The one-dimensional exponential model of [He–H–H]⁺

Three electrons on a continuous line repel by w(r) = exp(−r/2), in atomic units. Fixed nuclei of charges 2, 1 and 1 at x = −2.5, −0.5 and 2.5 attract each with v(x) = −2 exp(−|x + 2.5|/2) − exp(−|x + 0.5|/2) − exp(−|x − 2.5|/2). E is the lowest doublet, and E′ the lowest quartet. Nuclear repulsion is not included.

Bounds, including those on v, orbital energies and Onsager's cost, are rounded outwards (lower ones down, upper ones up). Gaps and the percentage recovered come from the printed numbers.

Cutting the line at ±12 with Neumann conditions can only lower E, and v ≥ −0.022 outside. With one, two or three electrons out there, their repulsion dropped and the rest bounded as below, the energy is at least −3.135 − 0.022 = −3.157, −1.859 − 2 × 0.022 = −1.903 or −3 × 0.022 = −0.066. So a lower bound for |x| < 12 holds on the whole line, up to −3.157.

At the nuclei, v(−2.5) = −2 − exp(−1) − exp(−2.5) = −2.450, v(−0.5) = −2 exp(−1) − 1 − exp(−1.5) = −1.959 and v(2.5) = −2 exp(−2.5) − exp(−1.5) − 1 = −1.387. Inside the cuts, orbitals 1 to 4 have energies of at least −1.859, −1.342, −0.988, −0.668. Dropping w gives E ≥ −2 × 1.859 − 1.342 = −5.060.

Onsager: w is positive definite, so the three electrons with countercharges 1.2, 0.8 and 0.5 at −2.5, −0.5 and 2.5 have energy ≥ 0, self-terms included. In place of their repulsion, v becomes −0.8 exp(−|x + 2.5|/2) − 0.2 exp(−|x + 0.5|/2) − 0.5 exp(−|x − 2.5|/2), at a cost of ½(3 + 1.2² + 0.8² + 0.5²)w(0) + 0.96w(2) + 0.4w(3) + 0.6w(5) ≤ 3.157. The new levels inside the cuts give E ≥ −2 × 0.594 − 0.387 − 3.157 = −4.732, recovering 28% of w's effect (about 1.18).

A preliminary trial state gives E ≤ −3.88. Bazley's inequality w ≥ P[P(w + c)⁻¹P]⁻¹P − c holds for any projection P and shift c > 0. If P keeps the orbital products with energy under the cutoff −3.88 + 3c, all others stay at or above −3.88, and a finite matrix gives the bound. Projected singly, the pairs in the orbitals (1,1,2), even or odd under exchange, would trade means for harmonic means:
pair | number | ⟨w⟩ | 1/⟨1/(w + 0.2)⟩ − 0.2
(1,1) even | 1 | 0.632 | 0.566
(1,2) odd | 1.5 | 0.447 − 0.107 ≈ 0.340 | 0.293
(1,2) even | 0.5 | 0.447 + 0.107 ≈ 0.554 | 0.453
First order is about −5.060 + 0.632 + 1.5 × 0.340 + 0.5 × 0.554 ≈ −3.641. The cutoff −3.28 keeps 25 doublets and gives −3.895. The best trial state's main configurations in the first eight orbitals have these uncertified weights.
orbitals | energy | in that matrix's lowest state | in the best trial state
(1,1,2) | −2 × 1.859 − 1.342 = −5.060 | 0.4976 | 0.4885
(1,1,3) | −2 × 1.859 − 0.988 = −4.706 | 0.4091 | 0.4103
(1,1,4) | −2 × 1.859 − 0.668 = −4.386 | 0.0573 | 0.0587
(1,2,3) | −1.859 − 1.342 − 0.988 = −4.189 | 0.0172 | 0.0171
(2,2,3) | −2 × 1.342 − 0.988 = −3.672 | 0.0044 | 0.0062
(1,2,4) | −1.859 − 1.342 − 0.668 = −3.869 | 0.0049 | 0.0061
(1,3,4) | −1.859 − 0.988 − 0.668 = −3.515 | 0.0029 | 0.0044
all others | – | 0.0066 | 0.0087

Rayleigh–Ritz with walls at ±12 gives upper bounds, and gaps are relative to w's effect, 1.18.
c | cutoff | Neumann states | lower | upper | gap | time
0.2 | −3.28 | 25 | −3.895 | −3.876 | 1.6% | 60 ms
0.5 | −2.38 | 90 | −3.8864 | −3.8802 | 0.53% | 90 ms
1 | −0.88 | 411 | −3.8836 | −3.8817 | 0.16% | 0.19 s
1.5 | 0.62 | 1095 | −3.88286 | −3.88199 | 0.074% | 1.3 s
At the fixed cutoff −0.88, c = 0.05 gives −3.8869, c = 0.5 gives −3.8844, c = 1 gives −3.8836 and c = 1.1 gives only the omitted states' −0.88 − 3 × 1.1 = −4.18. Altogether −3.88286 ≤ E ≤ −3.88199.

The same method encloses the other state.
state | bound without w (inside the cuts) | main orbitals and weight | lower | upper | minus E
lowest quartet | −4.189 | (1,2,3), 88% | −3.454468 | −3.454372 | [0.427522, 0.428488]

Moving the three nuclei gives:
spacings | nuclear repulsion | that plus E | E′ − E
1, 2 | 2w(1) + w(2) + 2w(3) = 2.0272 | [−2.6033, −2.6006] | [0.74185, 0.74499]
1.5, 2.5 | 2w(1.5) + w(2.5) + 2w(4) = 1.5019 | [−2.7283, −2.7261] | [0.56638, 0.56891]
2, 3 | 2w(2) + w(3) + 2w(5) = 1.123059 | [−2.75981, −2.75893] | [0.427522, 0.428488]
2.5, 3.5 | 2w(2.5) + w(3.5) + 2w(6) = 0.8464 | [−2.7500, −2.7482] | [0.32388, 0.32601]
3.5, 4.5 | 2w(3.5) + w(4.5) + 2w(8) = 0.4896 | [−2.6889, −2.6859] | [0.19764, 0.20081]
So along this path the total has a local minimum between (1.5, 2.5) and (2.5, 3.5).